Entropy of a five-state model with exclusions on the square lattice

Each site of the infinite square lattice is in one of the states a, b, c, d, e. Nearest neighbours must form one of the pairs aa, ab, ac, ad, be, ee, in either order. All allowed configurations have weight 1. Bound κ = lim Z^(1/N), where Z sums these weights on a rectangle of N sites with free boundaries. The entropy per site is ln κ.

Bounds are rounded outwards (lower ones down, upper ones up), and the gaps between them come from the printed numbers.

Let λₙ and μₙ be the growth factors of Z per row on an open strip and on a cylinder, with rows of n sites. Building Z column by column instead uses a matrix S that is symmetric, because the weights are mirror symmetric. Rayleigh's principle for S, with half of a strip as trial vector, gives κ^(n−m) ≥ λₙ/λₘ for odd m < n, and tr Sⁿ gives κⁿ ≤ μₙ for even n (Calkin–Wilf).

Each growth factor is the top eigenvalue of a transfer matrix T. Rows equivalent under spatial symmetry or exchanging c with d form one class, as do those joined by a slash, which continue alike. Entry (i, j) sums the weights of all rows of class j that can follow one of class i. Rows that are forbidden, or that nothing can follow, are left out.

Strip of 1, on a, b, c, e: T = [1 1 2 0; 1 0 0 1; 1 0 0 0; 0 1 0 1] has the characteristic factor x² − 2x − 1, so λ₁ = 1 + √2 ≈ 2.4142.
Strip of 2, on aa, ab, ac, be, ee: T = [1 2 4 0 0; 1 1 2 1 0; 1 1 2 0 0; 0 1 0 1 1; 0 0 0 2 1] has the characteristic factor x⁴ − 7x³ + 10x² + 4x − 2, so λ₂ ≈ 4.7217. Closing it changes nothing, so μ₂ = λ₂.
Strip of 3, on aaa, aab, aac, aba, abe, aca, bab, bac, beb, bee, cac/cad, ebe, eee: T = [1 2 4 1 0 2 1 4 0 0 4 0 0; 1 1 2 1 1 2 0 0 0 0 0 0 0; 1 1 2 1 0 2 0 0 0 0 0 0 0; 1 2 4 0 0 0 1 4 1 0 4 0 0; 0 1 0 0 0 0 1 2 1 1 0 0 0; 1 2 4 0 0 0 1 4 0 0 4 0 0; 1 0 0 1 2 2 0 0 0 0 0 1 0; 1 0 0 1 1 2 0 0 0 0 0 0 0; 0 0 0 1 2 0 0 0 0 0 0 1 1; 0 0 0 0 1 0 0 0 0 1 0 1 1; 1 0 0 1 0 2 0 0 0 0 0 0 0; 0 0 0 0 0 0 1 0 1 2 0 0 1; 0 0 0 0 0 0 0 0 1 2 0 1 1], so λ₃ ≈ 9.5780.
Cylinder of 3, on aaa, aab/aac, bee, eee: T = [1 9 0 0; 1 6 0 0; 0 0 2 1; 0 0 3 1] has the characteristic factor x² − 7x − 3, so μ₃ = (7 + √61)/2 ≈ 7.4051.
Cylinder of 4, on aaaa, aaab, aaac, abab, abac, abeb, acac/acad, bebe, beee, eeee: T = [1 4 8 2 8 0 8 0 0 0; 1 3 6 1 4 1 4 0 0 0; 1 3 6 1 4 0 4 0 0 0; 1 2 4 1 4 2 4 1 0 0; 1 2 4 1 4 1 4 0 0 0; 0 1 0 1 2 2 0 1 1 0; 1 2 4 1 4 0 4 0 0 0; 0 0 0 1 0 2 0 1 2 1; 0 0 0 0 0 1 0 1 3 1; 0 0 0 0 0 0 0 2 4 1], so μ₄ ≈ 18.210.

Each eigenvalue lies between a Rayleigh quotient and the largest ratio (Tv)ᵢ/vᵢ of a positive vector (Collatz–Wielandt), and what follows uses those enclosures unrounded, or the exact values. The table takes the best m, and gives the least gap so far in ln κ over the entropy, Δ ≈ 0.713 per site. The time at n = 5 includes finding μ₅.
n | m | κ ≥ | κ ≤ | gap/Δ | time
2 | 1 | 1.9557 | 2.1730 | 15% | <0.01 s
3 | 1 | 1.9918 | – | 12% | <0.01 s
4 | 3 | 2.0349 | 2.0658 | 2.1% | 0.01 s
5 | 3 | 2.0354 | – | 2.1% | 0.04 s
6 | 5 | 2.0362 | 2.0484 | 0.84% | 0.4 s
7 | 5 | 2.0363 | – | 0.83% | 0.5 s
8 | 7 | 2.0364 | 2.0425 | 0.42% | 12 s

Parity matters here: μ₃^(1/3) = 1.949 is below κ. The trial vector may also weight the states a, b, c, d, e along each side of the strip: (4, 3, 3, 3, 1) lifts √(λ₃/λ₁) from 1.9918 to 2.0318, and (4, 5, 7, 5, 2) lifts √(λ₅/λ₃) from 2.03549 to 2.03621.

Altogether 0.7111 ≤ ln κ ≤ 0.7142. With activities exp(∓0.2) for state a, μ₈ gives κ ≤ 1.7957 and κ ≤ 2.3363. By convexity, with κ ≥ 2.0364, its share ρ of the sites obeys 0.628 ≤ ρ ≤ 0.687.